Chiral Rabi model with a Stark term: which of two sectors lies lower

A doublet (σz = ±1, σ₊ = σ₋† = |↑⟩⟨↓|) couples to untruncated oscillators a and b. In units of a's quantum,
H = a†a + b†b + 1.5σz − 0.25σz a†a + 0.8(aσ₊ + a†σ₋) + 0.8(b†σ₊ + bσ₋).
E₁ is the lowest energy among the states that H connects to |0,0,↑⟩ (no quanta in a, none in b), and E₂ the same for |0,2,↓⟩. Enclose E₂ − E₁.

Bounds are rounded outwards (lower ones down, upper ones up), and pivots are rounded down. Gaps come from the printed numbers.

First sector. bσ₋ annihilates |0,0,↑⟩, and a†σ₋ and b†σ₊ alternately generate |0,0,↑⟩, |1,0,↓⟩, |1,1,↑⟩, |2,1,↓⟩, |2,2,↑⟩, …. In this chain d(n) = ⟨n|H|n⟩ and β(n) = ⟨n−1|H|n⟩², counting sites from 0.
|j,j,↑⟩: d(2j) = j + j + 1.5 − 0.25j = 1.75j + 1.5, β(2j) = 0.64j.
|j+1,j,↓⟩: d(2j+1) = (j+1) + j − 1.5 + 0.25(j+1) = 2.25j − 0.25, β(2j+1) = 0.64(j+1).
Thus d = 1.5, −0.25, 3.25, 2, 5, 4.25, 6.75, 6.5, … and β = 0, 0.64, 0.64, 1.28, 1.28, 1.92, 1.92, 2.56, ….

Second sector. aσ₊ annihilates |0,2,↓⟩, and b†σ₊ and a†σ₋ alternately generate |0,2,↓⟩, |0,3,↑⟩, |1,3,↓⟩, |1,4,↑⟩, |2,4,↓⟩, ….
|j,j+2,↓⟩: d(2j) = j + (j+2) − 1.5 + 0.25j = 2.25j + 0.5, β(2j) = 0.64j.
|j,j+3,↑⟩: d(2j+1) = j + (j+3) + 1.5 − 0.25j = 1.75j + 4.5, β(2j+1) = 0.64(j+3).
Thus d = 0.5, 4.5, 2.75, 6.25, 5, 8, 7.25, 9.75, … and β = 0, 1.92, 0.64, 2.56, 1.28, 3.2, 1.92, 3.84, ….

In the first sector, ψ = (7, −20, 5, −2) has Σψ² = 478 and Σdψ² = 73.5 − 100 + 81.25 + 8 = 62.75, and the links subtract 2(140√0.64 + 100√0.64 + 10√1.28) ≥ 406.62, so ⟨H⟩ ≤ (62.75 − 406.62)/478 ≤ −0.719. For any weight q > 0, a link can lower the energy by at most qψ(n)² + (β/q)ψ(n−1)², by a completed square. So H ≥ diag R, with R(n) = d(n) − q(n) − β(n+1)/q(n+1) and q(0) = 0. In the second sector, q(2j) = 1.25j and q(2j+1) = 1.25(j+3) give
R(2j) = 2.25j + 0.5 − 1.25j − 0.512 = j − 0.012,
R(2j+1) = 1.75j + 4.5 − 1.25(j+3) − 0.512 = 0.5j + 0.238.
Beyond site 3, R(n) ≥ R(5) = 1.238 ≥ x = 0.039, so there the pivots of H − x, eliminated inwards by p(n) = d(n) − x − β(n+1)/p(n+1), are at least q(n). From q(4) = 2.5, rounding down:
p(3): 6.211 − 1.28/2.5 → 5.699
p(2): 2.711 − 2.56/5.699 → 2.261
p(1): 4.461 − 0.64/2.261 → 4.177
p(0): 0.461 − 1.92/4.177 → 0.001
All are positive, so E₂ ≥ 0.039 > −0.719 ≥ E₁.

Conversely, for E₂, ψ = (50, −17, 6, −1) has Σψ² = 2826 and Σdψ² = 1250 + 1300.5 + 99 + 6.25 = 2655.75, and the links subtract 2(850√1.92 + 102√0.64 + 6√2.56) ≥ 2537.9, so ⟨H⟩ ≤ (2655.75 − 2537.9)/2826 ≤ 0.042. For E₁, q(2j) = j and q(2j+1) = j+1 give
R(2j) = 1.75j + 1.5 − j − 0.64 = 0.75j + 0.86,
R(2j+1) = 2.25j − 0.25 − (j+1) − 0.64 = 1.25j − 1.89.
Beyond site 3, R(n) ≥ R(5) = 0.61 ≥ x = −0.729, and from q(4) = 2:
p(3): 2.729 − 1.28/2 → 2.089
p(2): 3.979 − 1.28/2.089 → 3.366
p(1): 0.479 − 0.64/3.366 → 0.288
p(0): 2.229 − 0.64/0.288 → 0.006
Hence 0.758 ≤ E₂ − E₁ ≤ 0.042 + 0.729 = 0.771.

With more digits, and the two gaps' sum relative to the splitting of about 0.764:
last site kept | E₁ | E₂ | both gaps/splitting | decided | time
1 | [−1.14, −0.56] | [0.016, 0.067] | 0.83 | yes | 6 ms
2 | [−0.729, −0.702] | [0.0395, 0.0449] | 0.042 | yes | 6 ms
3 | [−0.7276, −0.7209] | [0.04029, 0.04074] | 0.0094 | yes | 5 ms
4 | [−0.72312, −0.72285] | [0.040499, 0.040526] | 3.9e-4 | yes | 6 ms
5 | [−0.723027, −0.723002] | [0.0405043, 0.0405059] | 3.5e-5 | yes | 6 ms
So 0.763506 ≤ E₂ − E₁ ≤ 0.763533 from the last row, against 0.75 without the coupling. The last row's upper states have ⟨a†a⟩ ≈ 0.901, ⟨b†b⟩ ≈ 0.0550 and ⟨σz⟩ ≈ −0.693, against ⟨a†a⟩ ≈ 0.0131, ⟨b†b⟩ ≈ 2.11 and ⟨σz⟩ ≈ −0.803 (uncertified).

With the couplings scaled by λ:
λ | E₂ − E₁
0.25 | [0.753, 0.754]
0.5 | [0.762, 0.763]
0.75 | [0.767, 0.768]
1 | [0.763, 0.764]
1.25 | [0.747, 0.748]
1.5 | [0.717, 0.718]
2 | [0.629, 0.630]